Lowest level of a decomino with free, attractive and hard walls

A · · ·
B C D E
F G H ·
I J · ·

In the union of these 10 unit squares, a particle has the energy ∫|∇ψ|² + ∮αψ², so that ∂ψ/∂n + αψ = 0 on the boundary. Here α = ∞ (hard, ψ = 0) along the right of E; α = −2 along the right of A, the top of A and the right of H; and α = 0 (free, or Neumann) on every other wall. Bound the lowest eigenvalue λ, in the continuum, and decide its sign. Where is the coarse lower bound's slack?

Bounds are rounded outwards (lower ones down, upper ones up). Gaps come from the printed numbers.

Along a straight run of squares, the energy per unit probability is at least the lowest level of an interval with the same length and end coefficients.

direction | runs | length | α at the ends | level ≥
along x | A | 1 | −2, 0 | −4.266
along x | BCDE | 4 | 0, ∞ | 0.154
along x | FGH | 3 | −2, 0 | −4.001
along x | IJ | 2 | 0, 0 | 0
along y | ABFI | 4 | −2, 0 | −4.001
along y | CGJ | 3 | 0, 0 | 0
along y | DH | 2 | 0, 0 | 0
along y | E | 1 | 0, 0 | 0

No square's two runs are cheaper than A's, so slicing gives λ ≥ −8.267.

From above, try a piecewise bilinear ψ with these corner values:

 4 20  ·  ·  ·
 1  1  0  0  0
 0  0  0  0  0
 0  0  0  0  ·
 0  0  0  ·  ·

Summed over A to J, ∫|∇ψ|² = (1366 + 6 + 4 + 0 + 0 + 0 + 0 + 0 + 0 + 0)/6 = 688/3 and ∫ψ² = (2140 + 12 + 4 + 0 + 0 + 0 + 0 + 0 + 0 + 0)/36 = 539/9. The integral of ψ² is 917/3 where α = −2. So λ ≤ −3438/539 ≤ −6.378.

Hersch's method gives each shared edge its own number p, and adds p∫ψ² over that edge to the energy on one side and −p∫ψ² on the other, which changes nothing in total. Each square then separates into intervals with these Robin coefficients at their ends (α at walls), and λ is at least the lowest square's level. The table gives each interval's two coefficients and its ground state, with rounded constants and coordinates measured within the square, and adds up the exact levels, each rounded down.

square | x ends: ground state | y ends: ground state | level ≥
A | (0, −2): cosh(2.07x) | (3.1, −2): sinh(1.98y + 0.76) | −4.266 − 3.935 = −8.201
B | (0, 3.1): cos(1.20x) | (2.9, −3.1): cosh(3.10y + 1.7) | 1.442 − 9.613 = −8.171
C | (−3.1, 2.9): cosh(3.10(1−x) + 1.7) | (3.02, 0): cos(1.19(1−y)) | −9.613 + 1.426 = −8.187
D | (−2.9, 2.88): cosh(2.90(1−x) + 2.8) | (0.23, 0): cos(0.462(1−y)) | −8.411 + 0.213 = −8.198
E | (−2.88, ∞): sinh(2.86(1−x)) | (0, 0): 1 | −8.187
F | (0, 0.24): cos(0.471x) | (2.92, −2.9): sinh(2.90y + 2.8) | 0.221 − 8.410 = −8.189
G | (−0.24, 2.7): sin(0.982(1−x) + 0.35) | (2.72, −3.02): cosh(3.02y + 1.5) | 0.964 − 9.125 = −8.161
H | (−2.7, −2): cosh(2.82(1−x) − 0.89) | (0, −0.23): cosh(0.499y) | −7.933 − 0.249 = −8.182
I | (0, 0.55): cos(0.680x) | (0, −2.92): cosh(2.94y) | 0.462 − 8.623 = −8.161
J | (−0.55, 0): cosh(0.817(1−x)) | (0, −2.72): cosh(2.74y) | −0.668 − 7.523 = −8.191

Hence λ ≥ −8.201, set by A. Subdividing tightens this. Each row below uses the optimal p on its grid for the lower bound, and Rayleigh–Ritz with piecewise biquadratic functions for the upper one. The best trial state's kinetic energy is 7.60. Graded parts grow as 1:3:5:… from both ends.

parts per side | numbers p | functions | lower | upper | gap/kinetic energy | time
1 | 12 | 54 | −8.200 | −8.018 | 2.4% | 7 ms
2 equal | 64 | 188 | −8.179 | −8.139 | 0.53% | 20 ms
4 graded | 288 | 696 | −8.1638 | −8.1541 | 0.13% | 40 ms
8 graded | 1216 | 2672 | −8.1594 | −8.1571 | 0.030% | 0.1 s
16 graded | 4992 | 10464 | −8.15800 | −8.15745 | 0.0072% | 0.8 s

The attraction pulls λ below zero, which the bilinear trial state is the first to prove.

With undivided squares, the best p makes all 10 levels equal, and their Lagrange multipliers act as probabilities. On the best trial state the 10 inequalities have a total slack of −8.15745 − (−8.200) ≈ 0.043. The shares, uncertified, are:

square | multiplier | trial probability | slack
A | 99.2% | 99.4% | 39.5%
B | 0.8% | 0.5% | 45.4%
C | <0.1% | 0.1% | 15.1%
the other seven together | <0.1% | <0.1% | <0.1%